# A lower bound for every wave function made of electron pairs in fixed orbitals: three C–Cl σ bonds of carbon tetrachloride

Carbon tetrachloride (CCl₄, SMILES ClC(Cl)(Cl)Cl, with its heavy atoms numbered from the left). Bond lengths in Å: C–Cl3, C–Cl4, C–Cl5 1.77. We keep 6 electrons in 6 delocalized RHF/6-31G orbitals, named by their main parts, and freeze the other 68. Filled in the mean field: 1 = σ(C–Cl4) + σ(C–Cl3) + σ(C–Cl5), 2 = σ(C–Cl4) − σ(C–Cl5), 3 = σ(C–Cl4) − σ(C–Cl3) + σ(C–Cl5). Empty: 4 = σ*(C–Cl5) + σ*(C–Cl3) + σ*(C–Cl4), 5 = σ*(C–Cl5) − σ*(C–Cl3) + σ*(C–Cl4), 6 = σ*(C–Cl5) − σ*(C–Cl4). Only h_pp and the Coulomb and exchange integrals are kept, as no others matter below.

H = Σ h_pq E_pq + ½ Σ (pq|rs) (E_pq E_rs − δ_qr E_ps), where E_pq = a†_p↑ a_q↑ + a†_p↓ a_q↓. It is defined by these rounded integrals, in units of 10 millihartree, with h_pq = h_qp and (pq|rs) = (qp|rs) = (rs|pq). Any others are zero.
h11 = −319, h22 = −276, h33 = −276, h44 = −212, h55 = −216, h66 = −216
(11|11) = 52, (11|22) = 45, (11|33) = 45, (11|44) = 44, (11|55) = 44, (11|66) = 44, (22|22) = 46, (22|33) = 38, (22|44) = 39, (22|55) = 39, (22|66) = 44, (33|33) = 46, (33|44) = 39, (33|55) = 44, (33|66) = 39, (44|44) = 41, (44|55) = 40, (44|66) = 40, (55|55) = 46, (55|66) = 41, (66|66) = 46
(12|12) = 10, (13|13) = 10, (14|14) = 10, (15|15) = 4, (16|16) = 4, (23|23) = 4, (24|24) = 4, (25|25) = 2, (26|26) = 11, (34|34) = 4, (35|35) = 11, (36|36) = 2, (45|45) = 7, (46|46) = 7, (56|56) = 3

Proved bounds are rounded outwards, the gaps between them come from the printed numbers, and a number after “at most” is rounded up. Means, estimates and other approximate numbers below are rounded one at a time, so a list of them can miss its exact total in the last digit, and one that shows as zero may just be small.

Let E be the lowest energy of 6 electrons among states in which each of these orbitals is either empty or doubly occupied (seniority zero). They include perfect pairing, the antisymmetrized geminal power and pair coupled cluster in these orbitals, so a lower bound on E limits the expectation value of H in any of those wave functions.

## Pairs as hard-core bosons

Let b_p = a_p↓ a_p↑ and N_p = b_p†b_p, which is 0 or 1. The b of different orbitals commute, and b_p b_p† = 1 − N_p. On these states
H = Σ_p (2 h_pp + (pp|pp)) N_p + Σ_{p<q} (4 (pp|qq) − 2 K_pq) N_p N_q + Σ_{p<q} K_pq (b_p†b_q + b_q†b_p),
with K_pq = (pq|pq). Count departures from the mean-field state Φ by x_i = 1 − N_i for its filled orbitals and x_a = N_a for its empty ones. Then the first two sums are
D = −1134 + 266 x1 + 202 x2 + 202 x3 + 69 x4 + 88 x5 + 88 x6 + 160 x1x2 + 160 x1x3 − 156 x1x4 − 168 x1x5 − 168 x1x6 + 144 x2x3 − 148 x2x4 − 152 x2x5 − 154 x2x6 − 148 x3x4 − 154 x3x5 − 152 x3x6 + 146 x4x5 + 146 x4x6 + 158 x5x6

## A trial state

Moving a pair from i to a raises D by some Δ. If that were the only excitation, it would have the amplitude −t, with t = K/(Δ/2 + √(Δ²/4 + K²)), and would lower the energy by K t. These are the main ones.

| i → a | K | Δ | t | K t |
| --- | --- | --- | --- | --- |
| 1 → 4 | 10 | 179 | 0.056 | 0.56 |
| 1 → 5 | 4 | 186 | 0.0215 | 0.09 |
| 1 → 6 | 4 | 186 | 0.0215 | 0.09 |
| 2 → 4 | 4 | 123 | 0.032 | 0.13 |
| 2 → 5 | 2 | 138 | 0.014 | 0.03 |
| 2 → 6 | 11 | 136 | 0.080 | 0.88 |
| 3 → 4 | 4 | 123 | 0.032 | 0.13 |
| 3 → 5 | 11 | 136 | 0.080 | 0.88 |
| 3 → 6 | 2 | 138 | 0.014 | 0.03 |

Tuning the amplitudes numerically for the lowest energy gives
ψ = exp(−0.05 b4†b1 − 0.01 b5†b1 − 0.01 b6†b1 − 0.02 b4†b2 − 0.01 b5†b2 − 0.08 b6†b2 − 0.02 b4†b3 − 0.08 b5†b3 − 0.01 b6†b3) Φ.
Summing exactly over its 20 configurations gives ⟨x⟩ ≈ (0.003, 0.007, 0.007, 0.003, 0.007, 0.007). D has the mean −1131.66 and the hops −4.88, both rounded up, so E ≤ −1136.54.

## A nearly linear bound on D

The squares will need a positive multiple of each x, so first get rid of most of D's products. They are large, but they are nearly those of the square of the total charge. With y_i = −x_i and y_a = x_a, the sum Σ y is zero, so we may subtract (Σ λ_p y_p)(Σ y). That takes λ_p + λ_q from the coefficient of each y_p y_q, and λ_p from that of x_p, as x² = x. If every y_p y_q had the same coefficient, taking each λ to be half of it would remove them all. In general we tune the λ numerically for the best final bound, together with the bounds on the products that remain. That tuning allows the square of any combination of the b, or of the b†, and not only the simpler squares in the next section. Tuning the λ, with general squares and nothing rounded, reaches a lower bound of about −1136.65 (computed, not proved). With
λ = (89, 73, 73, 67, 79, 79),
D = −1134 + 177 x1 + 129 x2 + 129 x3 + 2 x4 + 9 x5 + 9 x6 − 2 x1x2 − 2 x1x3 − 2 x2x3 − 8 x2x4 − 2 x2x6 − 8 x3x4 − 2 x3x5
Drop the positive products. Bound each negative one by its own x, using x_p (1 − x_q) ≥ 0:
−2 x1x2 ≥ −2 x1, −2 x1x3 ≥ −2 x1, −2 x2x3 ≥ −2 x3, −8 x2x4 ≥ −8 x4, −2 x2x6 ≥ −2 x6, −8 x3x4 ≥ −8 x4, −2 x3x5 ≥ −2 x5
That leaves
D ≥ −1134 + 173 x1 + 129 x2 + 127 x3 − 14 x4 + 7 x5 + 7 x6

## Squares that vanish to first order

To first order in its amplitudes, a state like ψ is annihilated by B_i = b_i† + Σ_a t_ia b_a† and by B_a = b_a + Σ_i t_ia b_i. Subtract Σ z_p B_p†B_p from H. That removes the hop between i and a exactly if t_ia = K_ia/(z_i + z_a). The squares of the B also contain z_p x_p + r_p (1 − x_p), where r_p = Σ_q z_q t_pq², which we round up, and the r are what lowers the bound. A hop c between two filled or two empty orbitals becomes a square when |c| (x_p + x_q) is added, so that is taken from the x too. The z should be as large as all this allows. Subtracting μ Σ y trades the filled orbitals' coefficients against the empty ones'. The numerically tuned value μ = −70 leaves room for
z = (84, 46.3, 44.4, 43.4, 68, 68)
B1 = b1† + (10/127.4) b4† + (4/152) b5† + (4/152) b6†
B2 = b2† + (4/89.7) b4† + (2/114.3) b5† + (11/114.3) b6†
B3 = b3† + (4/87.8) b4† + (11/112.4) b5† + (2/112.4) b6†
B4 = b4 + (10/127.4) b1 + (4/89.7) b2 + (4/87.8) b3
B5 = b5 + (4/152) b1 + (2/114.3) b2 + (11/112.4) b3
B6 = b6 + (4/152) b1 + (11/114.3) b2 + (2/112.4) b3

The squares' cross terms also change the hops between two filled or two empty orbitals, to c = K_pq − Σ_s z_s t_ps t_qs. The table below adds up their unrounded sizes for each orbital, and rounds up. The c are about
9.64 for 1–2, 9.64 for 1–3, 3.68 for 2–3, 6.59 for 4–5, 6.59 for 4–6, 2.79 for 5–6

| orbital | coefficient of x, with μ | z | r | sizes of its leftover hops | what is left |
| --- | --- | --- | --- | --- | --- |
| 1 | 103 | 84 | 0.362 | 19.29 | 0.072 |
| 2 | 59 | 46.3 | 0.737 | 13.33 | 0.107 |
| 3 | 57 | 44.4 | 0.763 | 13.32 | 0.043 |
| 4 | 56 | 43.4 | 0.702 | 13.19 | 0.112 |
| 5 | 77 | 68 | 0.498 | 9.38 | 0.118 |
| 6 | 77 | 68 | 0.502 | 9.38 | 0.122 |

No leftover is negative. Hence E ≥ −1134 − 0.362 − 0.737 − 0.763 − 0.702 − 0.498 − 0.502 = −1137.564.

The lower bound is at most 1.03 below the upper bound. Evaluating each nonnegative part in ψ shows where that slack lies.

| part | slack |
| --- | --- |
| the squares for the filled orbitals | 0.20 |
| the squares for the empty orbitals | 0.18 |
| the squares for the leftover hops | 0.56 |
| the products that were dropped or bounded | 0.07 |
| the leftover terms in x, and rounding | 0.01 |
| rounding of the total and of the rows above | 0.01 |

## Putting the other hops to work

A hop K between two filled or two empty orbitals was paid for by the plain square of b_p + b_q or its adjoint, which doesn't vanish on ψ. Use the square of B_p + B_q instead. It pays for part of the main hops as well, and should win back up to about K Σ_s (t_ps + t_qs)².

| hop | K | estimated gain |
| --- | --- | --- |
| 1–2 | 10 | 0.32 |
| 1–3 | 10 | 0.33 |
| 2–3 | 4 | 0.14 |
| 4–5 | 7 | 0.25 |
| 4–6 | 7 | 0.24 |
| 5–6 | 3 | 0.09 |

Do this for 1–2, 1–3, 2–3, 4–5, 4–6 and 5–6. So subtract Σ Z_pq B_p†B_q, where the matrix Z has z on its diagonal and these K off it, and is positive definite. The amplitudes must now solve Σ_j Z_ij t_ja + Σ_b t_ib Z_ba = K_ia, and r_p = Σ t_pq Z_qs t_sp. With μ = −71, take
z = (101.7, 58.1, 56.1, 56.8, 77.9, 77.9)
B1 = b1† + 0.0588 b4† + 0.0149 b5† + 0.0149 b6†
B2 = b2† + 0.0236 b4† + 0.0083 b5† + 0.0781 b6†
B3 = b3† + 0.0239 b4† + 0.0793 b5† + 0.0085 b6†
B4 = b4 + 0.0588 b1 + 0.0236 b2 + 0.0239 b3
B5 = b5 + 0.0149 b1 + 0.0083 b2 + 0.0793 b3
B6 = b6 + 0.0149 b1 + 0.0781 b2 + 0.0085 b3

The squares' cross terms also change the hops between two filled or two empty orbitals, to c = K_pq − Z_pq − Σ t_ps Z_su t_uq. The table below adds up their unrounded sizes for each orbital, and rounds up. The c are about
−0.22 for 1–2, −0.23 for 1–3, −0.18 for 2–3, −0.27 for 4–5, −0.27 for 4–6, −0.15 for 5–6

| orbital | coefficient of x, with μ | z | r | sizes of its leftover hops | what is left |
| --- | --- | --- | --- | --- | --- |
| 1 | 102 | 101.7 | 0.257 | 0.46 | 0.097 |
| 2 | 58 | 58.1 | 0.545 | 0.41 | 0.035 |
| 3 | 56 | 56.1 | 0.562 | 0.41 | 0.052 |
| 4 | 57 | 56.8 | 0.477 | 0.55 | 0.127 |
| 5 | 78 | 77.9 | 0.411 | 0.43 | 0.081 |
| 6 | 78 | 77.9 | 0.413 | 0.43 | 0.083 |

No leftover is negative. Rounding the amplitudes leaves hops between filled and empty orbitals whose sizes add up to at most 0.036. Hence E ≥ −1134 − 0.257 − 0.545 − 0.562 − 0.477 − 0.411 − 0.413 − 0.036 = −1136.701.

The lower bound is at most 0.17 below the upper bound. Evaluating each nonnegative part in ψ shows where that slack lies.

| part | slack |
| --- | --- |
| the squares for the filled orbitals | 0.02 |
| the squares for the empty orbitals | 0.01 |
| the squares for the leftover hops | 0.01 |
| the products that were dropped or bounded | 0.07 |
| the leftover terms in x, and rounding | 0.04 |
| rounding of the total and of the rows above | 0.02 |

## Testing a natural-orbital functional

Piris's functional PNOF7 prescribes the means of x_p x_q and b_p†b_q directly, without a wave function. Pair the orbitals as 1–4, 2–6 and 3–5, and let φ_p = √(⟨x_p⟩(1 − ⟨x_p⟩)). The two orbitals of a pair are excited together, with ⟨b_i†b_a⟩ = −φ_i. Orbitals of different pairs are excited independently, and yet have ⟨b_p†b_q⟩ = −φ_p φ_q. With ⟨x⟩ = 0.007, 0.011 and 0.011 for the pairs, which is near its minimum, and 0 for any other orbital, its energy is about −1137.12. That is below the bound, so no paired state has these means, and some part of the proof must be negative for them.

| part | value for PNOF7 |
| --- | --- |
| the squares for the filled orbitals | −0.41 |
| the squares for the empty orbitals | −0.26 |
| the squares for the leftover hops | 0.05 |
| the products that were dropped or bounded | 0.16 |
| the leftover terms in x, and rounding | 0.04 |

## Result

So, rounding outwards, −1136.71 ≤ E ≤ −1136.54 is proved for this Hamiltonian. The window is 0.17 wide (about 1.7 millihartree), against the 2.54 by which the upper bound lies below the mean-field determinant. Diagonalizing in floating point gives E ≈ −1136.56, which isn't part of the proof.

# The same method for three C–Cl σ bonds of carbon tetrachloride with its C–Cl5 bond stretched to 2.05 Å

Carbon tetrachloride (CCl₄, SMILES ClC(Cl)(Cl)Cl, with its heavy atoms numbered from the left), with its C–Cl5 bond stretched from 1.77 to 2.05 Å. Bond lengths in Å: C–Cl3, C–Cl4 1.77. We keep 6 electrons in 6 delocalized RHF/6-31G orbitals, named by their main parts, and freeze the other 68. Filled in the mean field: 1 = σ(C–Cl4) + σ(C–Cl3) + σ(C–Cl5), 2 = σ(C–Cl4) − σ(C–Cl3), 3 = σ(C–Cl5). Empty: 4 = σ*(C–Cl5), 5 = σ*(C–Cl5) − σ*(C–Cl3) − σ*(C–Cl4), 6 = σ*(C–Cl3) − σ*(C–Cl4). Only h_pp and the Coulomb and exchange integrals are kept, as no others matter below.

H = Σ h_pq E_pq + ½ Σ (pq|rs) (E_pq E_rs − δ_qr E_ps), where E_pq = a†_p↑ a_q↑ + a†_p↓ a_q↓. It is defined by these rounded integrals, in units of 10 millihartree, with h_pq = h_qp and (pq|rs) = (qp|rs) = (rs|pq). Any others are zero.
h11 = −307, h22 = −270, h33 = −246, h44 = −211, h55 = −210, h66 = −210
(11|11) = 53, (11|22) = 47, (11|33) = 37, (11|44) = 39, (11|55) = 47, (11|66) = 45, (22|22) = 46, (22|33) = 33, (22|44) = 35, (22|55) = 42, (22|66) = 44, (33|33) = 46, (33|44) = 44, (33|55) = 33, (33|66) = 35, (44|44) = 45, (44|55) = 35, (44|66) = 37, (55|55) = 46, (55|66) = 42, (66|66) = 46
(12|12) = 12, (13|13) = 5, (14|14) = 5, (15|15) = 8, (16|16) = 4, (23|23) = 2, (24|24) = 2, (25|25) = 5, (26|26) = 11, (34|34) = 11, (35|35) = 4, (36|36) = 2, (45|45) = 3, (46|46) = 3, (56|56) = 6

Let E be the lowest energy of 6 electrons among states in which each of these orbitals is either empty or doubly occupied (seniority zero).

## Pairs as hard-core bosons

On these states
H = Σ_p (2 h_pp + (pp|pp)) N_p + Σ_{p<q} (4 (pp|qq) − 2 K_pq) N_p N_q + Σ_{p<q} K_pq (b_p†b_q + b_q†b_p),
with K_pq = (pq|pq). Count departures from the mean-field state Φ by x_i = 1 − N_i for its filled orbitals and x_a = N_a for its empty ones. Then the first two sums are
D = −1071 + 259 x1 + 202 x2 + 180 x3 + 59 x4 + 80 x5 + 88 x6 + 164 x1x2 + 138 x1x3 − 146 x1x4 − 172 x1x5 − 172 x1x6 + 128 x2x3 − 136 x2x4 − 158 x2x5 − 154 x2x6 − 154 x3x4 − 124 x3x5 − 136 x3x6 + 134 x4x5 + 142 x4x6 + 156 x5x6

## A trial state

| i → a | K | Δ | t | K t |
| --- | --- | --- | --- | --- |
| 1 → 4 | 5 | 172 | 0.029 | 0.15 |
| 1 → 5 | 8 | 167 | 0.048 | 0.38 |
| 1 → 6 | 4 | 175 | 0.023 | 0.09 |
| 2 → 4 | 2 | 125 | 0.016 | 0.03 |
| 2 → 5 | 5 | 124 | 0.040 | 0.20 |
| 2 → 6 | 11 | 136 | 0.080 | 0.88 |
| 3 → 4 | 11 | 85 | 0.127 | 1.40 |
| 3 → 5 | 4 | 136 | 0.029 | 0.12 |
| 3 → 6 | 2 | 132 | 0.015 | 0.03 |

Tuning the amplitudes numerically for the lowest energy gives
ψ = exp(−0.02 b4†b1 − 0.04 b5†b1 − 0.02 b6†b1 − 0.01 b4†b2 − 0.03 b5†b2 − 0.08 b6†b2 − 0.12 b4†b3 − 0.02 b5†b3 − 0.01 b6†b3) Φ.
Summing exactly over its 20 configurations gives ⟨x⟩ ≈ (0.002, 0.007, 0.015, 0.015, 0.003, 0.007). D has the mean −1068.33 and the hops −5.69, both rounded up, so E ≤ −1074.02.

## A nearly linear bound on D

With y_i = −x_i and y_a = x_a, the sum Σ y is zero, so we may subtract (Σ λ_p y_p)(Σ y). Tuning the λ, with general squares and nothing rounded, reaches a lower bound of about −1074.14 (computed, not proved). With
λ = (87, 77, 51, 59, 75, 83),
D = −1071 + 172 x1 + 125 x2 + 129 x3 + 5 x5 + 5 x6 − 10 x1x5 − 2 x1x6 − 6 x2x5 + 6 x2x6 − 44 x3x4 + 2 x3x5 − 2 x3x6 − 2 x5x6
Keep each positive product k_ia x_i x_a whose filled and empty orbitals are joined by a hop, and drop the other positive products. Bound each negative one by its own x, using x_p (1 − x_q) ≥ 0:
−10 x1x5 ≥ −10 x1, −2 x1x6 ≥ −2 x1, −6 x2x5 ≥ −6 x5, −44 x3x4 ≥ −19 x3 − 25 x4, −2 x3x6 ≥ −2 x6, −2 x5x6 ≥ −2 x5
That leaves
D ≥ −1071 + 160 x1 + 125 x2 + 110 x3 − 25 x4 − 3 x5 + 3 x6 + 6 x2x6 + 2 x3x5

## Squares that vanish to first order

Subtract Σ z_p B_p†B_p from H. Subtract the square of b_i†b_a + t_ia too, with the weight k_ia, which uses up a kept product and costs k_ia t_ia². That removes the hop between i and a exactly if t_ia = K_ia/(z_i + z_a + k_ia). The numerically tuned value μ = −67 leaves room for
z = (77, 45.4, 37.6, 37.7, 56.2, 62.1)
B1 = b1† + (5/114.7) b4† + (8/133.2) b5† + (4/139.1) b6†
B2 = b2† + (2/83.1) b4† + (5/101.6) b5† + (11/113.5) b6†
B3 = b3† + (11/75.3) b4† + (4/95.8) b5† + (2/99.7) b6†
B4 = b4 + (5/114.7) b1 + (2/83.1) b2 + (11/75.3) b3
B5 = b5 + (8/133.2) b1 + (5/101.6) b2 + (4/95.8) b3
B6 = b6 + (4/139.1) b1 + (11/113.5) b2 + (2/99.7) b3

The squares' cross terms also change the hops between two filled or two empty orbitals, to c = K_pq − Σ_s z_s t_ps t_qs. The table below adds up their unrounded sizes for each orbital, and rounds up. The c are about
11.62 for 1–2, 4.58 for 1–3, 1.63 for 2–3, 2.52 for 4–5, 2.69 for 4–6, 5.62 for 5–6

| orbital | coefficient of x, with μ | z | r | sizes of its leftover hops | what is left |
| --- | --- | --- | --- | --- | --- |
| 1 | 93 | 77 | 0.326 | 16.21 | 0.116 |
| 2 | 58 | 45.4 | 0.742 | 13.26 | 0.082 |
| 3 | 43 | 37.6 | 0.928 | 6.22 | 0.108 |
| 4 | 42 | 37.7 | 0.976 | 5.21 | 0.066 |
| 5 | 64 | 56.2 | 0.454 | 8.14 | 0.114 |
| 6 | 70 | 62.1 | 0.506 | 8.31 | 0.096 |

No leftover is negative. The terms k t² add up to at most 0.06. Hence E ≥ −1071 − 0.326 − 0.742 − 0.928 − 0.976 − 0.454 − 0.506 − 0.06 = −1074.992.

The lower bound is at most 0.98 below the upper bound.

| part | slack |
| --- | --- |
| the squares for the filled orbitals | 0.17 |
| the squares for the empty orbitals | 0.16 |
| the squares for the leftover hops | 0.56 |
| the squares of the b_i†b_a + t | 0.00 |
| the products that were dropped or bounded | 0.06 |
| the leftover terms in x, and rounding | 0.01 |
| rounding of the total and of the rows above | 0.02 |

## Putting the other hops to work

A hop K between two filled or two empty orbitals was paid for by the plain square of b_p + b_q or its adjoint, which doesn't vanish on ψ. Use the square of B_p + B_q instead.

| hop | K | estimated gain |
| --- | --- | --- |
| 1–2 | 12 | 0.39 |
| 1–3 | 5 | 0.24 |
| 2–3 | 2 | 0.10 |
| 4–5 | 3 | 0.15 |
| 4–6 | 3 | 0.14 |
| 5–6 | 6 | 0.20 |

Do this for 1–2, 1–3, 2–3, 4–5, 4–6 and 5–6. So subtract Σ Z_pq B_p†B_q, where the matrix Z has z on its diagonal and these K off it, and is positive definite. The amplitudes must now solve Σ_j Z_ij t_ja + Σ_b t_ib Z_ba + k_ia t_ia = K_ia, and r_p = Σ t_pq Z_qs t_sp. With μ = −67, take
z = (92.6, 58, 43.2, 42.2, 63.6, 69.8)
B1 = b1† + 0.0301 b4† + 0.0466 b5† + 0.0162 b6†
B2 = b2† + 0.0105 b4† + 0.0319 b5† + 0.0789 b6†
B3 = b3† + 0.1254 b4† + 0.03 b5† + 0.0107 b6†
B4 = b4 + 0.0301 b1 + 0.0105 b2 + 0.1254 b3
B5 = b5 + 0.0466 b1 + 0.0319 b2 + 0.03 b3
B6 = b6 + 0.0162 b1 + 0.0789 b2 + 0.0107 b3

The squares' cross terms also change the hops between two filled or two empty orbitals, to c = K_pq − Z_pq − Σ t_ps Z_su t_uq. The table below adds up their unrounded sizes for each orbital, and rounds up. The c are about
−0.23 for 1–2, −0.29 for 1–3, −0.23 for 2–3, −0.37 for 4–5, −0.21 for 4–6, −0.29 for 5–6

| orbital | coefficient of x, with μ | z | r | sizes of its leftover hops | what is left |
| --- | --- | --- | --- | --- | --- |
| 1 | 93 | 92.6 | 0.216 | 0.53 | 0.086 |
| 2 | 58 | 58 | 0.542 | 0.47 | 0.072 |
| 3 | 43 | 43.2 | 0.764 | 0.53 | 0.034 |
| 4 | 42 | 42.2 | 0.821 | 0.59 | 0.031 |
| 5 | 64 | 63.6 | 0.353 | 0.67 | 0.083 |
| 6 | 70 | 69.8 | 0.427 | 0.51 | 0.117 |

No leftover is negative. Rounding the amplitudes leaves hops between filled and empty orbitals whose sizes add up to at most 0.023. The terms k t² add up to at most 0.04. Hence E ≥ −1071 − 0.216 − 0.542 − 0.764 − 0.821 − 0.353 − 0.427 − 0.023 − 0.04 = −1074.186.

The lower bound is at most 0.17 below the upper bound.

| part | slack |
| --- | --- |
| the squares for the filled orbitals | 0.03 |
| the squares for the empty orbitals | 0.02 |
| the squares for the leftover hops | 0.02 |
| the squares of the b_i†b_a + t | 0.00 |
| the products that were dropped or bounded | 0.06 |
| the leftover terms in x, and rounding | 0.03 |
| rounding of the total and of the rows above | 0.01 |

## Testing a natural-orbital functional

Piris's functional PNOF7 prescribes the means of x_p x_q and b_p†b_q directly, without a wave function. Pair the orbitals as 2–6 and 3–4, and let φ_p = √(⟨x_p⟩(1 − ⟨x_p⟩)). With ⟨x⟩ = 0.008 and 0.018 for the pairs, which is near its minimum, and 0 for any other orbital, its energy is about −1073.48. That is above the proved bound, so this test doesn't rule these means out. We paired only orbitals whose t in the first table is over 0.05, and more pairs could lower that energy.

## Result

So, rounding outwards, −1074.19 ≤ E ≤ −1074.02 is proved for this Hamiltonian. The window is 0.17 wide (about 1.7 millihartree), against the 3.02 by which the upper bound lies below the mean-field determinant. Diagonalizing in floating point gives E ≈ −1074.04, which isn't part of the proof.

# The same method for three C–Cl σ bonds of carbon tetrachloride with its C–Cl5 bond stretched to 4.05 Å

Carbon tetrachloride (CCl₄, SMILES ClC(Cl)(Cl)Cl, with its heavy atoms numbered from the left), with its C–Cl5 bond stretched from 1.77 to 4.05 Å. Bond lengths in Å: C–Cl3, C–Cl4 1.77. We keep 6 electrons in 6 delocalized RHF/6-31G orbitals, named by their main parts, and freeze the other 68. Filled in the mean field: 1 = σ(C–Cl4) + σ(C–Cl3), 2 = σ(C–Cl4) − σ(C–Cl3), 3 = σ(C–Cl5). Empty: 4 = σ*(C–Cl5), 5 = σ*(C–Cl5) − σ*(C–Cl3) − σ*(C–Cl4), 6 = σ*(C–Cl3) − σ*(C–Cl4). Only h_pp and the Coulomb and exchange integrals are kept, as no others matter below.

H = Σ h_pq E_pq + ½ Σ (pq|rs) (E_pq E_rs − δ_qr E_ps), where E_pq = a†_p↑ a_q↑ + a†_p↓ a_q↓. It is defined by these rounded integrals, in units of 10 millihartree, with h_pq = h_qp and (pq|rs) = (qp|rs) = (rs|pq). Any others are zero.
h11 = −284, h22 = −251, h33 = −155, h44 = −191, h55 = −192, h66 = −190
(11|11) = 54, (11|22) = 47, (11|33) = 22, (11|44) = 36, (11|55) = 48, (11|66) = 45, (22|22) = 46, (22|33) = 21, (22|44) = 33, (22|55) = 42, (22|66) = 44, (33|33) = 35, (33|44) = 29, (33|55) = 20, (33|66) = 22, (44|44) = 36, (44|55) = 33, (44|66) = 35, (55|55) = 46, (55|66) = 42, (66|66) = 47
(12|12) = 13, (13|13) = 2, (14|14) = 4, (15|15) = 10, (16|16) = 4, (23|23) = 1, (24|24) = 2, (25|25) = 5, (26|26) = 11, (34|34) = 14, (35|35) = 1, (36|36) = 1, (45|45) = 2, (46|46) = 2, (56|56) = 7

Let E be the lowest energy of 6 electrons among states in which each of these orbitals is either empty or doubly occupied (seniority zero).

## Pairs as hard-core bosons

On these states
H = Σ_p (2 h_pp + (pp|pp)) N_p + Σ_{p<q} (4 (pp|qq) − 2 K_pq) N_p N_q + Σ_{p<q} K_pq (b_p†b_q + b_q†b_p),
with K_pq = (pq|pq). Count departures from the mean-field state Φ by x_i = 1 − N_i for its filled orbitals and x_a = N_a for its empty ones. Then the first two sums are
D = −917 + 268 x1 + 212 x2 + 109 x3 + 6 x4 + 70 x5 + 79 x6 + 162 x1x2 + 84 x1x3 − 136 x1x4 − 172 x1x5 − 172 x1x6 + 82 x2x3 − 128 x2x4 − 158 x2x5 − 154 x2x6 − 88 x3x4 − 78 x3x5 − 86 x3x6 + 128 x4x5 + 136 x4x6 + 154 x5x6

## A trial state

| i → a | K | Δ | t | K t |
| --- | --- | --- | --- | --- |
| 1 → 4 | 4 | 138 | 0.029 | 0.12 |
| 1 → 5 | 10 | 166 | 0.060 | 0.60 |
| 1 → 6 | 4 | 175 | 0.023 | 0.09 |
| 2 → 4 | 2 | 90 | 0.022 | 0.04 |
| 2 → 5 | 5 | 124 | 0.040 | 0.20 |
| 2 → 6 | 11 | 137 | 0.080 | 0.88 |
| 3 → 4 | 14 | 27 | 0.425 | 5.95 |
| 3 → 5 | 1 | 101 | 0.010 | 0.01 |
| 3 → 6 | 1 | 102 | 0.010 | 0.01 |

Tuning the amplitudes numerically for the lowest energy gives
ψ = exp(−0.02 b4†b1 − 0.06 b5†b1 − 0.01 b6†b1 − 0.01 b4†b2 − 0.03 b5†b2 − 0.08 b6†b2 − 0.42 b4†b3) Φ.
Summing exactly over its 16 configurations gives ⟨x⟩ ≈ (0.004, 0.007, 0.150, 0.150, 0.004, 0.006). D has the mean −911.30 and the hops −13.32, both rounded up, so E ≤ −924.62.

## A nearly linear bound on D

With y_i = −x_i and y_a = x_a, the sum Σ y is zero, so we may subtract (Σ λ_p y_p)(Σ y). Tuning the λ, with general squares and nothing rounded, reaches a lower bound of about −924.72 (computed, not proved). With
λ = (85, 77, 1, 51, 77, 85),
D = −917 + 183 x1 + 135 x2 + 108 x3 − 45 x4 − 7 x5 − 6 x6 − 2 x1x3 − 10 x1x5 − 2 x1x6 + 4 x2x3 − 4 x2x5 + 8 x2x6 − 36 x3x4 − 8 x5x6
Keep each positive product k_ia x_i x_a whose filled and empty orbitals are joined by a hop, and drop the other positive products. Bound each negative one by its own x, using x_p (1 − x_q) ≥ 0:
−2 x1x3 ≥ −2 x1, −10 x1x5 ≥ −10 x1, −2 x1x6 ≥ −2 x1, −4 x2x5 ≥ −4 x5, −36 x3x4 ≥ −36 x3, −8 x5x6 ≥ −8 x5
That leaves
D ≥ −917 + 169 x1 + 135 x2 + 72 x3 − 45 x4 − 19 x5 − 6 x6 + 8 x2x6

## Squares that vanish to first order

Subtract Σ z_p B_p†B_p from H. Subtract the square of b_i†b_a + t_ia too, with the weight k_ia, which uses up a kept product and costs k_ia t_ia². That removes the hop between i and a exactly if t_ia = K_ia/(z_i + z_a + k_ia). The numerically tuned value μ = −66 leaves room for
z = (89, 56.2, 8.6, 19.9, 39.5, 52.3)
B1 = b1† + (4/108.9) b4† + (10/128.5) b5† + (4/141.3) b6†
B2 = b2† + (2/76.1) b4† + (5/95.7) b5† + (11/116.5) b6†
B3 = b3† + (14/28.5) b4† + (1/48.1) b5† + (1/60.9) b6†
B4 = b4 + (4/108.9) b1 + (2/76.1) b2 + (14/28.5) b3
B5 = b5 + (10/128.5) b1 + (5/95.7) b2 + (1/48.1) b3
B6 = b6 + (4/141.3) b1 + (11/116.5) b2 + (1/60.9) b3

The squares' cross terms also change the hops between two filled or two empty orbitals, to c = K_pq − Σ_s z_s t_ps t_qs. The table below adds up their unrounded sizes for each orbital, and rounds up. The c are about
12.68 for 1–2, 1.55 for 1–3, 0.62 for 2–3, 1.58 for 4–5, 1.70 for 4–6, 6.52 for 5–6

| orbital | coefficient of x, with μ | z | r | sizes of its leftover hops | what is left |
| --- | --- | --- | --- | --- | --- |
| 1 | 103 | 89 | 0.308 | 14.24 | 0.068 |
| 2 | 69 | 56.2 | 0.588 | 13.3 | 0.088 |
| 3 | 6 | 8.6 | 4.834 | 2.18 | 0.054 |
| 4 | 21 | 19.9 | 2.235 | 3.28 | 0.055 |
| 5 | 47 | 39.5 | 0.697 | 8.11 | 0.087 |
| 6 | 60 | 52.3 | 0.575 | 8.23 | 0.045 |

No leftover is negative. The terms k t² add up to at most 0.072. Hence E ≥ −917 − 0.308 − 0.588 − 4.834 − 2.235 − 0.697 − 0.575 − 0.072 = −926.309.

The lower bound is at most 1.69 below the upper bound.

| part | slack |
| --- | --- |
| the squares for the filled orbitals | 0.18 |
| the squares for the empty orbitals | 0.20 |
| the squares for the leftover hops | 1.20 |
| the squares of the b_i†b_a + t | 0.00 |
| the products that were dropped or bounded | 0.07 |
| the leftover terms in x, and rounding | 0.02 |
| rounding of the total and of the rows above | 0.02 |

## Putting the other hops to work

A hop K between two filled or two empty orbitals was paid for by the plain square of b_p + b_q or its adjoint, which doesn't vanish on ψ. Use the square of B_p + B_q instead.

| hop | K | estimated gain |
| --- | --- | --- |
| 1–2 | 13 | 0.47 |
| 1–3 | 2 | 0.58 |
| 2–3 | 1 | 0.29 |
| 4–5 | 2 | 0.56 |
| 4–6 | 2 | 0.55 |
| 5–6 | 7 | 0.24 |

Do this for 1–2, 1–3, 2–3, 4–5, 4–6 and 5–6. So subtract Σ Z_pq B_p†B_q, where the matrix Z has z on its diagonal and these K off it, and is positive definite. The amplitudes must now solve Σ_j Z_ij t_ja + Σ_b t_ib Z_ba + k_ia t_ia = K_ia, and r_p = Σ t_pq Z_qs t_sp. With μ = −58, take
z = (110.7, 76.9, 16.5, 15.7, 38.9, 51.9)
B1 = b1† + 0.0224 b4† + 0.0631 b5† + 0.0154 b6†
B2 = b2† + 0.0114 b4† + 0.0312 b5† + 0.0772 b6†
B3 = b3† + 0.433 b4† − 0.0005 b5† + 0.0004 b6†
B4 = b4 + 0.0224 b1 + 0.0114 b2 + 0.433 b3
B5 = b5 + 0.0631 b1 + 0.0312 b2 − 0.0005 b3
B6 = b6 + 0.0154 b1 + 0.0772 b2 + 0.0004 b3

The squares' cross terms also change the hops between two filled or two empty orbitals, to c = K_pq − Z_pq − Σ t_ps Z_su t_uq. The table below adds up their unrounded sizes for each orbital, and rounds up. The c are about
−0.19 for 1–2, −0.22 for 1–3, −0.17 for 2–3, −0.27 for 4–5, −0.18 for 4–6, −0.36 for 5–6

| orbital | coefficient of x, with μ | z | r | sizes of its leftover hops | what is left |
| --- | --- | --- | --- | --- | --- |
| 1 | 111 | 110.7 | 0.196 | 0.41 | 0.086 |
| 2 | 77 | 76.9 | 0.388 | 0.36 | 0.128 |
| 3 | 14 | 16.5 | 2.944 | 0.4 | 0.044 |
| 4 | 13 | 15.7 | 3.215 | 0.45 | 0.065 |
| 5 | 39 | 38.9 | 0.567 | 0.63 | 0.037 |
| 6 | 52 | 51.9 | 0.516 | 0.55 | 0.066 |

No leftover is negative. Rounding the amplitudes leaves hops between filled and empty orbitals whose sizes add up to at most 0.026. The terms k t² add up to at most 0.048. Hence E ≥ −917 − 0.196 − 0.388 − 2.944 − 3.215 − 0.567 − 0.516 − 0.026 − 0.048 = −924.9.

The lower bound is at most 0.28 below the upper bound.

| part | slack |
| --- | --- |
| the squares for the filled orbitals | 0.01 |
| the squares for the empty orbitals | 0.01 |
| the squares for the leftover hops | 0.13 |
| the squares of the b_i†b_a + t | 0.00 |
| the products that were dropped or bounded | 0.07 |
| the leftover terms in x, and rounding | 0.05 |
| rounding of the total and of the rows above | 0.01 |

## Testing a natural-orbital functional

Piris's functional PNOF7 prescribes the means of x_p x_q and b_p†b_q directly, without a wave function. Pair the orbitals as 1–5, 2–6 and 3–4, and let φ_p = √(⟨x_p⟩(1 − ⟨x_p⟩)). With ⟨x⟩ = 0.01, 0.013 and 0.172 for the pairs, which is near its minimum, and 0 for any other orbital, its energy is about −925.80. That is below the bound, so no paired state has these means, and some part of the proof must be negative for them.

| part | value for PNOF7 |
| --- | --- |
| the squares for the filled orbitals | −0.75 |
| the squares for the empty orbitals | −0.63 |
| the squares for the leftover hops | 0.25 |
| the squares of the b_i†b_a + t | 0.01 |
| the products that were dropped or bounded | 0.16 |
| the leftover terms in x, and rounding | 0.05 |
| rounding of the total and of the rows above | 0.01 |

## Result

So −924.90 ≤ E ≤ −924.62 is proved for this Hamiltonian. The window is 0.28 wide (about 2.8 millihartree), against the 7.62 by which the upper bound lies below the mean-field determinant. Diagonalizing in floating point gives E ≈ −924.64, which isn't part of the proof.